The transverse-field Ising model on a 9-site fragment of the body-centred cubic lattice, at Γ = 1.5

With Pauli matrices on 9 sites, H = C − Γ Σ Xᵢ and C = Σ J ZᵢZⱼ over 14 bonds:
J = 2 on 4–8
J = 1 on 1–6, 3–5, 3–6, 3–7, 4–6, 5–9, 6–9, 7–9
J = −1 on 1–5, 2–5, 2–7, 3–8, 8–9
Bound the lowest energy E₀.

Bounds are rounded outwards (lower ones down, upper ones up), and the values g(b) are rounded down before they are summed. Errors come from the printed bounds.

C is least, −11, in 6 configurations, such as {1,2,4,5,6,7} down, which frustrates 1–6, 4–6. So −11 − 9×1.5 = −24.5 ≤ E₀ ≤ −13.5, the energy with every X = 1. Give each site half of its bonds' energy, of size at most ½Σ|J|. Xᵢ anticommutes with that, so E₀ ≥ −2×√(1.5² + 1²) − 2×√(1.5² + 1.5²) − 5×√(1.5² + 2²) ≥ −20.349. That ignores frustration. Sharing out only 0.95C, and bounding the rest by C's minimum, E₀ ≥ −0.05×11 − 2×√(1.5² + 0.95²) − 2×√(1.5² + 1.425²) − 5×√(1.5² + 1.9²) ≥ −20.343.

No off-diagonal element is positive, so E₀ ≥ min Hψ/ψ over configurations, for any ψ > 0 (Barta). Take ψ = r^(C/2) with r = 0.755. If flipping site i raises C by 2bᵢ, then Hψ/ψ = Σ g(bᵢ) with g(b) = −b/2 − 1.5×0.755ᵇ, which is at least −2.488 at b = 4, −2.146 at 3, −1.856 at 2, −1.633 at 1, −1.5 at 0, −1.487 at −1, −1.632 at −2, −1.986 at −3, −2.617 at −4. The worst configuration at each value of C:
C | configurations | down spins of the worst | Hψ/ψ
−11 | 6 | {1,2,4,5,6,7} | 4g(4) + g(3) + g(2) + g(1) + 2g(0) ≥ −18.587
−9 | 8 | {2,5,6,7} | 3g(4) + g(3) + 2g(2) + 2g(0) + g(−1) ≥ −17.809
−7 | 16 | {2,4,5,7} | g(4) + 2g(3) + 4g(2) + 2g(−2) ≥ −17.468
−5 | 54 | {1,2,5,7} | g(4) + g(3) + 4g(2) + g(0) + g(−2) + g(−3) ≥ −17.176
−3 | 84 | {1,2,4…8} | g(4) + g(3) + 3g(2) + 2g(0) + g(−3) + g(−4) ≥ −17.805
−1 | 88 | {2,5,7} | g(3) + 4g(2) + g(0) + g(−2) + g(−3) + g(−4) ≥ −17.305
1 | 88 | {2,4,6,7,8} | g(3) + 2g(2) + 3g(0) + g(−2) + g(−3) + g(−4) ≥ −16.593
3 | 84 | {1,2,4} | g(4) + g(3) + 2g(0) + 3g(−2) + g(−3) + g(−4) ≥ −17.133
5 | 54 | {8} | g(2) + g(1) + 3g(0) + g(−1) + 3g(−4) ≥ −17.327
7 | 16 | {4,8} | g(2) + 2g(0) + 2g(−1) + g(−2) + 3g(−4) ≥ −17.313
9 | 8 | {2,8} | g(1) + 2g(0) + 2g(−2) + g(−3) + 3g(−4) ≥ −17.734
11 | 6 | {1,2,4,8} | 2g(0) + g(−1) + g(−2) + g(−3) + 4g(−4) ≥ −18.573
So Barta's bound is E₀ ≥ −18.587.

The eigenvector certifies −16.79985 ≤ E₀ ≤ −16.79984. It has mean X ≈ 0.71, and weight ≈ 0.37 on the 6 minima of C. Optimized Barta and Rayleigh bounds, with sizes counted after symmetry, and errors from that upper end relative to the 3.29984 that it gains below −13.5:
  log ψ ∝ C (1 parameter): −18.582 (54%) and −16.533 (8.1%)
  a weight per bond (10 parameters): −18.276 (45%) and −16.643 (4.8%)
  + ZᵢZⱼ at distance 2 (22 parameters): −17.273 (14%) and −16.769 (0.93%)
  + all ZᵢZⱼ (29 parameters): −17.149 (11%) and −16.778 (0.66%)
  + any function of each bᵢ (37 parameters): −16.949 (4.5%) and −16.7921 (0.23%)
Minimizing ⟨H⟩ subject only to ⟨O†O⟩ ≥ 0 needs no enumeration. It gives −17.251 (14%; 95 moments) with O spanned by 1 and single Paulis, −17.251 (14%; 190 moments) with bond ZZ too and −16.830 (0.91%; 1031 moments, 0.4 s) with all bond strings.

The two simple lower bounds at other fields, each retuned, with wC shared out among the sites and the rest bounded by C's minimum:
Γ | w | anticommutation ≥ | r | Barta ≥ | E₀ ≤
0.25 | 0.15 | −12.56 | 0.49 | −11.77 | −11.45
1 | 0.65 | −17.23 | 0.689 | −15.40 | −14.02
3 | 1 | −31.07 | 0.854 | −30.01 | −28.47
10 | 1 | −91.32 | 0.9515 | −90.97 | −90.42